Intermediate Hamiltonians for a wine-bottle well in two dimensions

In the continuum in two dimensions, H = −∇² + V(r) (ħ = 1, mass ½), with V(r) = −12(1 + 2r²)e^(−r²). Bound the lowest level E with |m| = 1 and with |m| = 2, by splitting off a solvable Coulomb Hamiltonian H₀ and projecting the rest on N functions. Errors, in brackets, are relative to the binding energy.

Bounds are rounded outwards (lower ones down, upper ones up), and the Sturmians' κ and Z in the safe direction. Errors come from the printed numbers.

Write H = H₀ + W with W > 0. By Cauchy–Schwarz, W ≥ Σ|i⟩(B⁻¹)ᵢⱼ⟨j| for any N functions, where Bᵢⱼ = ⟨i|1/W|j⟩. Bazley takes H₀'s lowest eigenstates, so the levels are bounded below by those of an N×N matrix, but capped at the first level of H₀ that is left out. Ritz's upper bound uses ⟨i|W|j⟩ in place of B⁻¹. Integrals and eigenvalues are enclosed in interval arithmetic, and errors are measured from the middle of a validated node count's interval. The tables give that matrix's lowest eigenvalue, the cap, and the resulting bounds.

For |m| = 1, −8.48738 < E < −8.48737, and the next level is between −0.8495 and −0.8494. The base potential −14/r leaves W = 14/r − 12(1 + 2r²)e^(−r²). H₀'s levels begin −196/9, −7.84 and −4, and its first two reduced radial functions are r^(3/2) e^(−14r/3) and (1 − 28r/15)r^(3/2) e^(−14r/5). In the first, ⟨1/W⟩ ≈ 0.1105752, whose inverse 9.04362 replaces ⟨W⟩ ≈ 30.1566. For N = 2, with normalized functions, B ≈ [[0.110575, −0.171333], [−0.171333, 0.737414]] and B⁻¹ ≈ [[14.1309, 3.28321], [3.28321, 2.11892]].
N | matrix's lowest | cap | lower | Ritz | lower, next level
1 | −12.734 | −7.84 | −12.74 (50%) | 8.4 (199%) | −7.84 (823%)
2 | −10.105 | −4 | −10.11 (19%) | −7.78 (8.3%) | −4.00 (371%)
3 | −9.571 | −196/81 | −9.58 (13%) | −8.14 (4.1%) | −3.29 (287%)
4 | −9.365 | −196/121 | −9.37 (10%) | −8.24 (2.9%) | −3.27 (285%)
6 | −9.208 | −196/225 | −9.21 (8.5%) | −8.30 (2.2%) | −3.25 (283%)

The deeper base −43/r, tuned for N = 6, has the levels −1849/9, −73.96 and −1849/49. In its lowest state, ⟨1/W⟩ ≈ 0.00342122, whose inverse 292.293 replaces ⟨W⟩ ≈ 398.618. For N = 2, with normalized functions, B ≈ [[0.003421224, −0.001381591], [−0.001381591, 0.01159758]] and B⁻¹ ≈ [[307.065, 36.5799], [36.5799, 90.5826]].
N | matrix's lowest | cap | lower | Ritz | lower, next level
1 | 86.85 | −73.96 | −74.0 (772%) | 194 (2390%) | −74.0 (8610%)
2 | 3.05 | −1849/49 | −37.8 (345%) | 9.2 (208%) | −37.8 (4350%)
3 | −7.919 | −1849/81 | −22.9 (170%) | −7.13 (16%) | −22.9 (2600%)
4 | −8.48209 | −1849/121 | −15.29 (80%) | −8.407 (0.95%) | −15.3 (1700%)
6 | −8.49266 | −1849/225 | −8.4927 (0.063%) | −8.467 (0.24%) | −8.22 (868%)
The cap sets the lower bound on E at N = 1, 2, 3 and 4.

Bound Coulomb states are not complete, but the Sturmians Sₙ, which are r^(3/2) e^(−κr) times Laguerre polynomials orthonormal in the weight 1/r, are. With a base −Z/r, they make H₀ + κ² diagonal, with entries 2κ(n + 1.5) − Z for n = 0, 1, …. Projecting W on Sₙ/r then proves E ≥ −κ² if that diagonal plus B⁻¹ is positive, and no omitted entry is negative. Any Z ≥ 14 keeps W positive, and Z is taken about as large as the omitted entries allow. The Ritz column uses its own κ, at which −κ² is its result. For N = 1, κ = 3.007 and Z = 15 give the entries −5.979 and 0.035, and B⁻¹ ≈ 5.98216 lifts the first to 0.0032. For N = 2, κ = 2.939 and Z = 20.5 give the entries −11.683, −5.805 and 0.073. Then B ≈ [[0.0790946, −0.0223938], [−0.0223938, 0.0949486]], and the sum [[1.86475, 3.19526], [3.19526, 5.48062]] has determinant 0.010.
N | κ | Z | lower | Sturmian Ritz | time
1 | 3.007 | 15 | −9.05 (6.6%) | −6.35 (25%) | 0.1 s
2 | 2.939 | 20.5 | −8.64 (1.8%) | −8.21 (3.3%) | 0.2 s
3 | 2.919 | 26 | −8.521 (0.40%) | −8.27 (2.6%) | 0.4 s
4 | 2.9149 | 32 | −8.4967 (0.11%) | −8.427 (0.71%) | 0.6 s
6 | 2.91357 | 43 | −8.4889 (0.018%) | −8.472 (0.18%) | 0.8 s
From below, six Sturmians beat the best result with six bound states.

For |m| = 2, −4.69659 < E < −4.69658. With the base −14/r, H₀'s levels begin −7.84, −4 and −196/81, and its first two reduced radial functions are r^(5/2) e^(−14r/5) and (1 − 4r/5)r^(5/2) e^(−2r). In the first, ⟨1/W⟩ ≈ 0.694322, whose inverse 1.44025 replaces ⟨W⟩ ≈ 4.38240. For N = 2, with normalized functions, B ≈ [[0.694322, 0.0633094], [0.0633094, 0.235966]] and B⁻¹ ≈ [[1.47637, −0.396109], [−0.396109, 4.34417]].
N | matrix's lowest | cap | lower | Ritz
1 | −6.400 | −4 | −6.40 (36%) | −3.45 (27%)
2 | −6.387 | −196/81 | −6.39 (36%) | −3.60 (23%)
3 | −6.387 | −196/121 | −6.39 (36%) | −3.69 (21%)
4 | −6.386 | −196/169 | −6.39 (36%) | −3.74 (20%)
6 | −6.382 | −196/289 | −6.39 (36%) | −3.79 (19%)

The deeper base −36/r, tuned for N = 6, has the levels −51.84, −1296/49 and −16. In its lowest state, ⟨1/W⟩ ≈ 0.0143696, whose inverse 69.5914 replaces ⟨W⟩ ≈ 90.2203. For N = 2, with normalized functions, B ≈ [[0.0143696, −0.00644460], [−0.00644460, 0.0380649]] and B⁻¹ ≈ [[75.3097, 12.7504], [12.7504, 28.4296]].
N | matrix's lowest | cap | lower | Ritz
1 | 17.75 | −1296/49 | −26.5 (464%) | 38.4 (918%)
2 | −3.949 | −16 | −16.0 (241%) | −2.57 (45%)
3 | −4.6835 | −1296/121 | −10.72 (128%) | −4.50 (4.2%)
4 | −4.70312 | −1296/169 | −7.67 (63%) | −4.59 (2.3%)
6 | −4.7081 | −1296/289 | −4.709 (0.26%) | −4.649 (1.0%)
The cap sets the lower bound on E at N = 1, 2, 3 and 4.

With Sturmians, the entries are 2κ(n + 2.5) − Z. For N = 1, κ = 2.31 and Z = 16.1 give the entries −4.55 and 0.07, and B⁻¹ ≈ 4.57427 lifts the first to 0.024. For N = 2, κ = 2.208 and Z = 19.8 give the entries −8.76, −4.344 and 0.072. Then B ≈ [[0.11376237, 0.0073060695], [0.0073060695, 0.074572642]], and the sum [[0.085911, −0.86666], [−0.86666, 9.1507]] has determinant 0.035.
N | κ | Z | lower | Sturmian Ritz | time
1 | 2.31 | 16.1 | −5.34 (14%) | −3.49 (26%) | 0.1 s
2 | 2.208 | 19.8 | −4.88 (3.9%) | −4.12 (12%) | 0.3 s
3 | 2.179 | 23.9 | −4.749 (1.1%) | −4.33 (7.8%) | 0.5 s
4 | 2.1732 | 28 | −4.723 (0.56%) | −4.618 (1.7%) | 0.8 s
6 | 2.1686 | 36 | −4.7029 (0.13%) | −4.656 (0.86%) | 1.2 s
From below, six Sturmians beat the best result with six bound states.